Adsorbed layer on the centred rectangular lattice, with V₁, V₃ and Y

The infinite centred rectangular lattice consists of the integer points (x, y) with x + y even, with metric R² = x² + 2y². Each site has an occupation n = 0 or 1, and H = Σ V nᵢnⱼ + Σ Y nᵢnⱼnₖnₗ, counting each pair once, with couplings labelled by symmetry class. The particles model adatoms on the long-bridge sites of a bcc(110) face, ignoring any lower symmetry of the substrate. Y acts on every image of the rhombus (1,−1), (0,0), (2,0), (1,1) (1 per site).

class | R² | example | pairs per site
1 | 3 | (0,0) to (1,1) | 2
3 | 8 | (0,0) to (0,2) | 1

Bound the least energy per site E₀ at each coverage θ from 0 to 1, for (V₁, V₃, Y) = (4, 1, 1), (10, 6, −5), (5, 5, 1), (3, 3, −1), (8, 3, −3), (20, −10, 1) and (8, −8, −3).

With spatial averages θ = ⟨n⟩, P = ⟨nᵢnⱼ⟩ and U = ⟨nᵢnⱼnₖnₗ⟩, the energy per site is E = 2V₁P₁ + V₃P₃ + YU. An inequality that holds in every state of a small cluster can be averaged over all the cluster's symmetry images. That makes it a linear constraint on these moments in any configuration, periodic or not. Below, a, b, c, … are the values on a cluster's sites, in order, and brackets give the classes of their pairs. Coexisting domains of two structures attain the chord between their points (θ, E). Kanamori's method proves a chord to be E₀ by writing E minus the chord as a sum of nonnegative terms.

For (4, 1, 1), E = 8P₁ + P₃ + U. A search of periodic cells suggests these structures, with moments (θ, P₁, P₃, U):
I: the empty lattice; (0, 0, 0, 0); E = 0
II: particles only where y ≡ 0 mod 3 (3-site cell); (1/3, 0, 0, 0); E = 0
III: particles only where x ≡ 0 mod 2 (2-site cell); (1/2, 0, 1/2, 0); E = 1/2
IV: vacancies only where y ≡ 0 mod 3 (3-site cell); (2/3, 1/3, 1/3, 0); E = 3
V: vacancies only at (0,0), with periods (2,2), (2,−2) (4-site cell); (3/4, 1/2, 1/2, 0); E = 9/2
VI: the full lattice; (1, 1, 1, 1); E = 10

Chord I–II is exact, as E = 8P₁ + P₃ + U ≥ 0.
On the triangle a (0,0), b (1,1), c (0,2) [ab, bc in class 1; ac in 3], the integer N = a+b+c has ⟨N⟩ = 3θ and ⟨N²⟩ = 3θ + 4P₁ + 2P₃, so (N−1)(N−2) ≥ 0 gives L₁ = 1 − 3θ + 2P₁ + P₃ ≥ 0.
Chord II–III is exact, as E − (3θ − 1) = L₁ + 6P₁ + U ≥ 0.
On (0,0), (1,1) [in class 1], L₂ = ⟨(1−a)(1−b)⟩ = 1 − 2θ + P₁ ≥ 0.
Chord III–IV is exact, as E − (15θ − 7) = L₁ + 6L₂ + U ≥ 0.
On (0,0), (0,2) [in class 3], L₃ = ⟨(1−a)(1−b)⟩ = 1 − 2θ + P₃ ≥ 0.
Chord IV–V is exact, as E − (18θ − 9) = 8L₂ + L₃ + U ≥ 0.
On the rhombus a (1,−1), b (0,0), c (2,0), d (1,1), add these lines, whose means follow the arrows:
  2(a + d) → 4θ
  −(ab + ac + bd + cd) → −4P₁
  −2ad → −2P₃
  2abcd → 2U
Over 2⁴ states the least sum is 0, so L₄ = 2θ − 2P₁ − P₃ + U ≥ 0.
Chord V–VI is exact, as E − (22θ − 12) = 10L₂ + 2L₃ + L₄ ≥ 0.

So at chemical potential μ the ground state has θ = 1/3 for 0 < μ < 3, θ = 1/2 for 3 < μ < 15, θ = 2/3 for 15 < μ < 18 and θ = 3/4 for 18 < μ < 22. A linear program at fixed θ also bounds E₀, starting from the range that the one-site moment leaves each term alone (Fréchet's inequalities). The table gives its bound at the θ of II, III, IV and V as larger clusters are admitted, and the worst gap there, relative to the 29/16 by which III beats a random arrangement with the same θ, which has E = 37/16.

θ | 1/3 | 1/2 | 2/3 | 3/4 | gap
each term alone (Fréchet) | 0 | 0 | 3 | 9/2 | 28%
plus L on ≤ 3 sites | 0 | 1/2 | 3 | 9/2 | 0
plus L on ≤ 4 sites | 0 | 1/2 | 3 | 9/2 | 0

For (10, 6, −5), E = 20P₁ + 6P₃ − 5U. The candidates are:
I: θ = 0, E = 0
II: θ = 1/3, E = 0
III: θ = 1/2, E = 3
IV: θ = 2/3, E = 26/3
VI: θ = 1, E = 21

On the sites of L₄, add:
  ab + ac + bd + cd → 4P₁
  −4abcd → −4U
Over 2⁴ states the least sum is 0, so L₅ = P₁ − U ≥ 0.
Chord I–II is exact, as E = 5L₅ + 15P₁ + 6P₃ ≥ 0.
Chord II–III is exact, as E − (18θ − 6) = 6L₁ + 5L₅ + 3P₁ ≥ 0.
On the rhombus a (1,−1), b (0,0), c (2,0), d (1,1) [ab, ac, bd, cd in 1; ad in 3; abcd in U], ⟨abd(1−c) + acd(1−b) + (1−a)(1−c)(1−d) + (1−a)(1−b)(1−d)⟩ = 2 − 6θ + 4P₁ + 2P₃ − 2U, so L₆ = 1 − 3θ + 2P₁ + P₃ − U ≥ 0.
Chord III–IV is exact, as E − (34θ − 14) = L₁ + 8L₂ + 5L₆ ≥ 0.
Chord IV–VI is exact, as E − (37θ − 16) = 10L₂ + L₃ + 5L₆ ≥ 0.
So θ = 1/3 for 0 < μ < 18, θ = 1/2 for 18 < μ < 34 and θ = 2/3 for 34 < μ < 37.

For (5, 5, 1), E = 10P₁ + 5P₃ + U. The candidates are:
I: θ = 0, E = 0
II: θ = 1/3, E = 0
IV: θ = 2/3, E = 5
V: θ = 3/4, E = 15/2
VI: θ = 1, E = 16

Chord I–II is exact, as E = 10P₁ + 5P₃ + U ≥ 0.
Chord II–IV is exact, as E − (15θ − 5) = 5L₁ + U ≥ 0.
Chord IV–V is exact, as E − (30θ − 15) = 10L₂ + 5L₃ + U ≥ 0.
Chord V–VI is exact, as E − (34θ − 18) = 12L₂ + 6L₃ + L₄ ≥ 0.
So θ = 1/3 for 0 < μ < 15, θ = 2/3 for 15 < μ < 30 and θ = 3/4 for 30 < μ < 34.

For (3, 3, −1), E = 6P₁ + 3P₃ − U. The candidates are:
I: θ = 0, E = 0
II: θ = 1/3, E = 0
IV: θ = 2/3, E = 3
VI: θ = 1, E = 8

Chord I–II is exact, as E = L₅ + 5P₁ + 3P₃ ≥ 0.
Chord II–IV is exact, as E − (9θ − 3) = 2L₁ + L₆ ≥ 0.
Chord IV–VI is exact, as E − (15θ − 7) = 4L₂ + 2L₃ + L₆ ≥ 0.
So θ = 1/3 for 0 < μ < 9 and θ = 2/3 for 9 < μ < 15.

For (8, 3, −3), E = 16P₁ + 3P₃ − 3U. The candidates are:
I: θ = 0, E = 0
II: θ = 1/3, E = 0
III: θ = 1/2, E = 3/2
VI: θ = 1, E = 16

Chord I–II is exact, as E = 3L₅ + 13P₁ + 3P₃ ≥ 0.
Chord II–III is exact, as E − (9θ − 3) = 3L₁ + 3L₅ + 7P₁ ≥ 0.
Chord III–VI is exact, as E − (29θ − 13) = 10L₂ + 3L₆ ≥ 0.
So θ = 1/3 for 0 < μ < 9 and θ = 1/2 for 9 < μ < 29.

For (20, −10, 1), E = 40P₁ − 10P₃ + U. The candidates are:
I: θ = 0, E = 0
III: θ = 1/2, E = −5
VII: vacancies only where x ≡ 0 mod 3 (3-site cell); (2/3, 1/3, 2/3, 0); E = 20/3
VI: θ = 1, E = 31

On the sites of L₃, L₇ = ⟨b(1−a)⟩ = θ − P₃ ≥ 0.
Chord I–III is exact, as E + 10θ = 10L₇ + 40P₁ + U ≥ 0.
Chord III–VII is exact, as E − (70θ − 40) = 40L₂ + 10L₇ + U ≥ 0.
Chord VII–VI is exact, as E − (73θ − 42) = 42L₂ + L₄ + 9L₇ ≥ 0.
So θ = 1/2 for −10 < μ < 70 and θ = 2/3 for 70 < μ < 73.

For (8, −8, −3), E = 16P₁ − 8P₃ − 3U. The candidates are:
I: θ = 0, E = 0
III: θ = 1/2, E = −4
VI: θ = 1, E = 5

Chord I–III is exact, as E + 8θ = 3L₅ + 8L₇ + 13P₁ ≥ 0.
Chord III–VI is exact, as E − (18θ − 13) = 13L₂ + 3L₅ + 8L₇ ≥ 0.
So θ = 1/2 for −8 < μ < 18.

The searches whose results were kept took 0.3 s.